A moment hierarchy for spins 1 on a polyhedron of 12 triangles and 6 quadrilaterals

All 14 sites have spin s = 1. H = Σ J Sᵢ·Sⱼ over 30 bonds:
J = 1 on the path 1–2–…–14, 1–4, 1–5, 2–4, 2–7, 2–10, 3–10, 4–13, 5–7, 5–12, 5–14, 6–9, 7–9, 8–10, 9–12, 10–13, 11–13, 12–14
It has 4,782,969 states and 6 site symmetries. Enclose its ground-state energy E₀.

Bounds, including those in the coupled state's steps, are rounded outwards (lower ones down, upper ones up). Gaps and percentages come from the printed bounds.

Luttinger–Tisza. As a matrix, J + diag(μ) ⪰ 0 for μ = 1.22 on {1,3,6,8,11,14}, 3.08 on {2,4,7,9,12,13} and 5.26 on {5,10}. Then H + ½Σ μSᵢ² is a sum of squares, and E₀ ≥ −½Σ μ s(s+1) = −½(6×1.22×2 + 6×3.08×2 + 2×5.26×2) ≥ −36.320. With s² instead, unentangled states have ⟨H⟩ ≥ −18.160.

Or split H into solvable pieces and their symmetry images, and add up the minima. S(A) sums the spins on the sites A:
  0.5 S₂·S(1,7,10) ≥ −0.5×1×(3 + 1) = −2 [6 images]
  0.5 S₅·S(1,6,14) ≥ −0.5×1×(3 + 1) = −2; likewise S₁₀·S(3,8,11)
  0.25 S(1,2,4)² ≥ 0; likewise S(2,3,4)², S(6,7,9)², S(7,8,9)², S(11,12,13)² and S(12,13,14)²
  0.25 S(1,4,5)² ≥ 0; likewise S(2,3,10)², S(5,6,7)², S(5,12,14)², S(8,9,10)² and S(10,11,13)²
Pairs in several pieces get their full J: 2×0.5 = 1 on 1–2, 1–4, 1–5, 2–4, 2–7, 2–10 (and pairs equivalent by symmetry). Subtract the squares' s(s+1) terms, 9×2 = 18. So E₀ ≥ −6×2 − 2×2 − 18 = −34. Luttinger–Tisza's optimum would make 0.5 S₂·S(1,7,10) ≈ −2.88, below its minimum.

From above, couple spins of sizes a and b to c (a ⊗ b → c), step by step. In a coupled state Sᵢ acts as gᵢS(A) (projection theorem), with g = 1 at first. Joining A to B adds the energy K times the product S(A)·S(B), where K = Σ J gᵢgⱼ over the bonds between them:
  Align S(1,7,10,14) to 4: g = 1/4.
  Align S(3,5,9,11) to 4: g = 1/4.
  S(3,5,9,11) with S₆, 4 ⊗ 1 → 3: product (12 − 20 − 2)/2 = −5, K = 2×1×(1/4) = 0.5, energy −2.5; g scales by (20 − 5)/12 = 5/4 and −1/4.
  S(1,7,10,14) with S₈, 4 ⊗ 1 → 3: product (12 − 20 − 2)/2 = −5, K = 2×1×(1/4) = 0.5, energy −2.5; g scales by (20 − 5)/12 = 5/4 and −1/4.
  S(3,5,6,9,11) with S₁₃, 3 ⊗ 1 → 4: product (20 − 12 − 2)/2 = 3, K = 1×(5/16) = 0.3125, energy 0.9375; g scales by (12 + 3)/20 = 3/4 and 1/4.
  S(3,5,6,9,11,13) with S₁₂, 4 ⊗ 1 → 3: product (12 − 20 − 2)/2 = −5, K = 3×1×(15/64) + 1×(1/4) = 61/64, energy −305/64; g scales by (20 − 5)/12 = 5/4 and −1/4.
  S₂ with S(3,5,6,9,11,12,13), 1 ⊗ 3 → 4: product (20 − 2 − 12)/2 = 3, K = 1×(75/256) = 75/256, energy 225/256; g scales by (2 + 3)/20 = 1/4 and 3/4.
  S(1,7,8,10,14) with S₄, 3 ⊗ 1 → 4: product (20 − 12 − 2)/2 = 3, K = 1×(5/16) = 0.3125, energy 0.9375; g scales by (12 + 3)/20 = 3/4 and 1/4.
  S(1,4,7,8,10,14) with S(2,3,5,6,9,11,12,13), 4 ⊗ 4 → 0: product (0 − 20 − 20)/2 = −20, K > 0.750747, energy < −15.0149.
So E₀ ≤ −2×2.5 + 2×0.9375 − 305/64 + 225/256 − 15.0149 < −22.026, with S = 0.

Matrix-product states of spin 0 keeping 10, 30, 100 and 300 multiplets (3 s) certify E₀ ≤ −23.366, −23.735, −23.781 and −23.782. From below, minimize ⟨H⟩ over moments that obey ⟨O†O⟩ ≥ 0 for O in a growing span of operators, and two commutator conditions that any ground state meets. Quadratics are Sᵢ·Sⱼ, Sᵢ×Sⱼ and the symmetric traceless tensors SᵢᵃSⱼᵇ (also with i = j). Gaps are relative to the best trial energy, −23.782:
  the identity and the 14 spins, which is Luttinger–Tisza with the best μ (19 moments, <0.1 s): E₀ ≥ −36.266, gap 52%
  + quadratics on the 30 bonds (284 moments, 0.1 s): E₀ ≥ −24.823, gap 4.4%
  + quadratics on 75 pairs within distance 2 (741 moments, 1 s): E₀ ≥ −24.350, gap 2.4%
  + quadratics on all 91 pairs (752 moments, 1 s): E₀ ≥ −24.313, gap 2.2%
  + ⟨[H, Sᵢ·Sⱼ×Sₖ]⟩ = 0 (752 moments, 1 s): E₀ ≥ −24.273, gap 2.1%
  + ⟨[O†, [H, O]]⟩ ≥ 0 (752 moments, 5 s): E₀ ≥ −24.216, gap 1.8%
So −1.7298 ≤ E₀/14 ≤ −1.6987. Entanglement gains at least −18.16 + 23.782 = 5.622, and the enclosure's width, 0.434, is 7.7% of that.

The quadratics gain 11.953 in reaching −24.313. That bound falls to −25.421 (9% of the gain lost) without Sᵢ·Sⱼ, falls to −29.688 (45% of the gain lost) without Sᵢ×Sⱼ and falls to −24.318 (under 1% of the gain lost) without the tensors.

Uncertified mean ⟨Sᵢ·Sⱼ⟩ in the last relaxation (trial state in brackets), for 36 of the 91 pairs:
  distance 1: −1.462 (−1.505) on 6 pairs like 1–2, 0.149 (0.428) on 6 pairs like 1–4, −0.954 (−1.013) on 6 pairs like 1–5, −0.513 (−0.665) on 3 pairs like 2–4, −1.184 (−1.175) on 3 pairs like 2–7, −0.919 (−0.954) on 6 pairs like 2–10
  distance 2: 0.079 (−0.208) on 3 pairs like 1–3
  distance 3: −0.825 (−1.000) on 3 pairs like 1–8
The pieces' gap of 43% arises as the trial state's unrounded correlations give 0.5 S₂·S(1,7,10) ≈ −1.82 against −2, 0.5 S₅·S(1,6,14) ≈ −1.52 against −2, 0.25 S(1,2,4)² ≈ 0.63 against 0 and 0.25 S(1,4,5)² ≈ 0.73 against 0.

With ⟨H⟩ at most the trial energy, quadratics and commutators certify that in any ground state ⟨Sᵢ·Sⱼ⟩, averaged over the 6 pairs like 1–4, is in [−0.402, 0.676], which leaves its sign open. Likewise S(S+1) ≤ 6.9, so the total spin is at most 2.